Density-matrix conditions for a C₈H₈ anion with one pentagon in the Pariser–Parr–Pople model

The neutral parent is C₈H₈, with the SMILES [CH2]C1=CC(=C)C=C1[CH2]. Its eight carbons, numbered in that order, have one π orbital each, and the eight bonds are 1–2–3–4–5, 6–7–8, 2–7 and 4–6. The Hamiltonian is H = −t Σ hᵢⱼ + U Σ nᵢ↑nᵢ↓ + Σ Vᵢⱼ(nᵢ − 1)(nⱼ − 1), where hᵢⱼ = Σσ (c†ᵢσ cⱼσ + h.c.) hops along a bond. Here t = 2.4 eV and U = 11.26 eV. The geometry is idealized as flat, with bonds of 1.4 Å, regular rings and radial bonds from the rings. The last sum has each pair of atoms once. At r Å apart, Vᵢⱼ is Ohno's form U/√(1 + (Ur/14.4)²) rounded to 0.01 eV, which at the shortest distances gives 7.59 eV at 1.40 Å, 5.54 eV at 2.265 Å and 5.14 eV at 2.49 Å.

We bound E₀, the lowest energy of this finite lattice model with nine π electrons and any spin, by minimizing ⟨H⟩ under conditions that every two-electron density matrix obeys. The dual solutions are verified in interval arithmetic.

Bounds are rounded outwards (lower ones down, upper ones up, after a tiny safety margin that can shift even round values). Gaps, gains and their percentages come from the printed numbers.

The Hückel levels are −5.468, −3.162, −2.400, 0 (twice), 1.691, 4.539 and 4.800 eV, so nine free electrons leave an open shell, with three in the two orbitals at 0 eV. The best determinant found gives E₀ ≤ −5.732 eV and a Lanczos vector of spin 1/2 over 3920 determinants gives E₀ ≤ −6.549 eV, a correlation energy of 0.817 eV.

Averaged over spin rotations and the symmetry (1↔8, 2↔7, 3↔6), the one- and two-electron density matrices have 583 distinct entries, which fix ⟨H⟩ and are tied by ⟨Σnᵢ⟩ = 9 and ⟨c†c(Σnᵢ − 9)⟩ = 0. Condition D asks for ⟨A†A⟩ ≥ 0 for every combination A of products cc, which gives blocks of 36 singlet and 28 triplet pairs. Alone, it lets all 36 electron pairs take the ground state of two electrons with the one-body terms divided by 8, after the products of charges are expanded. That energy is at least −6.1896 eV for a singlet and −6.1794 eV for a triplet, so E₀ ≥ 151.78 + 36×(−6.1896) = −71.0456 eV. This puts 4.87 electrons in one orbital.

Q does the same for c†c†, and G for c†c less a constant, with 64 charge and 64 spin operators. T1 and T2 ask for ⟨A†A + AA†⟩ ≥ 0 with A made of ccc or of c†cc, in which three-electron terms cancel; T2 has 512 spin-½ and 224 spin-3/2 operators. Symmetry splits the blocks further.

conditions | largest block | seconds | E₀ ≥ | gap/correlation energy
DQ | 21 | 0.7 | −19.114 | 1538%
DG | 34 | 1.5 | −7.664 | 136%
DQG | 34 | 1.7 | −7.190 | 78%
DQG + T1 | 85 | 5.1 | −6.842 | 36%
DQG + T2 terms within a bond | 34 | 1.7 | −7.190 | 78%
DQG + T2 terms on any two atoms | 92 | 2.8 | −7.171 | 76%
DQG + T1 + T2 | 260 | 41 | −6.765 | 26%
DQG at Sᶻ = ½, without the spin average | 67 | 16 | −7.017 | 57%

The optima found violate the missing conditions by these lowest eigenvalues, for A with a unit vector of coefficients over distinct products of spin orbitals.

optimum | Q (singlet, triplet) | G (charge, spin) | T1 (spin ½, 3/2) | T2 (spin ½, 3/2)
D | −3.2, −3.2 | −15, −17 | −3.3, −3.3 | −17, −17
DQ | imposed | −2.2, −1.2 | −0.49, −0.48 | −2.2, −1.5
DG | −0.14, −0.012 | imposed | −0.14, −0.023 | −0.15, −0.036
DQG | imposed | imposed | −0.039, −0.020 | −0.032, −0.024
DQG + T1 | imposed | imposed | imposed | −0.0085, −0.011

A most violated T2 operator at the DQG optimum has 3%, 54% and 43% of its weight on one, two and three atoms. Of the 0.425 eV that T1 and T2 gain together, T1 alone brings 82% and T2 within bonds 0%. Taking one block out of DQG lowers its unrounded bound (in eV) by 10.004 for G's charge block, 0.425 for Q's singlets, 0.283 for G's spin block, 0.051 for D's singlets, 0.030 for Q's triplets and 0.019 for D's triplets. Some of the uncertified optimal moments compare with the symmetry-averaged trial state's as follows.

moment | DQ | DQG | all five | trial state
⟨n₁⟩ | 1.064 | 1.195 | 1.194 | 1.196
⟨n₂⟩ | 1.197 | 1.006 | 0.995 | 0.978
⟨n₃⟩ | 1.142 | 1.196 | 1.210 | 1.270
⟨n₄⟩ | 1.160 | 1.004 | 1.002 | 0.992
⟨n₅⟩ | 1.034 | 1.203 | 1.198 | 1.120
⟨n₁↑n₁↓⟩ | 0.065 | 0.239 | 0.248 | 0.257
⟨n₂↑n₂↓⟩ | 0.200 | 0.198 | 0.207 | 0.206
⟨n₃↑n₃↓⟩ | 0.146 | 0.273 | 0.304 | 0.361
⟨n₄↑n₄↓⟩ | 0.163 | 0.207 | 0.218 | 0.218
⟨n₅↑n₅↓⟩ | 0.035 | 0.239 | 0.238 | 0.168
⟨h₁₂⟩ | 0.220 | 1.298 | 1.303 | 1.347
⟨h₂₃⟩ | 0.312 | 1.081 | 1.085 | 1.081
⟨h₂₇⟩ | 0.373 | 0.674 | 0.693 | 0.668
⟨h₃₄⟩ | 0.313 | 0.964 | 1.005 | 1.066
⟨h₄₅⟩ | 0.150 | 1.224 | 1.165 | 1.056
⟨S₁·S₂⟩ | −0.007 | −0.282 | −0.259 | −0.259
⟨S₂·S₃⟩ | −0.015 | −0.190 | −0.165 | −0.147
⟨S₂·S₇⟩ | −0.011 | −0.076 | −0.070 | −0.056
⟨S₃·S₄⟩ | −0.015 | −0.150 | −0.138 | −0.139
natural occupation 4 | 1.035 | 1.438 | 1.486 | 1.781
natural occupation 5 | 1.015 | 1.358 | 1.310 | 1.033
natural occupation 6 | 1.011 | 0.237 | 0.254 | 0.202

As the electron number N varies, the first three rungs give these lower bounds.

N | best determinant | trial spin | E₀ ≤ | DQ | DG | DQG | last gap/correlation energy
6 | −14.706 | 0 | −15.427 | −20.983 | −15.604 | −15.582 | 21%
7 | −16.819 | 1/2 | −17.791 | −30.368 | −18.564 | −18.453 | 68%
8 | −14.787 | 1 | −15.679 | −34.251 | −16.205 | −16.145 | 52%
9 | −5.732 | 1/2 | −6.549 | −19.114 | −7.664 | −7.190 | 78%
10 | 8.154 | 0 | 7.376 | 1.448 | 6.780 | 7.172 | 26%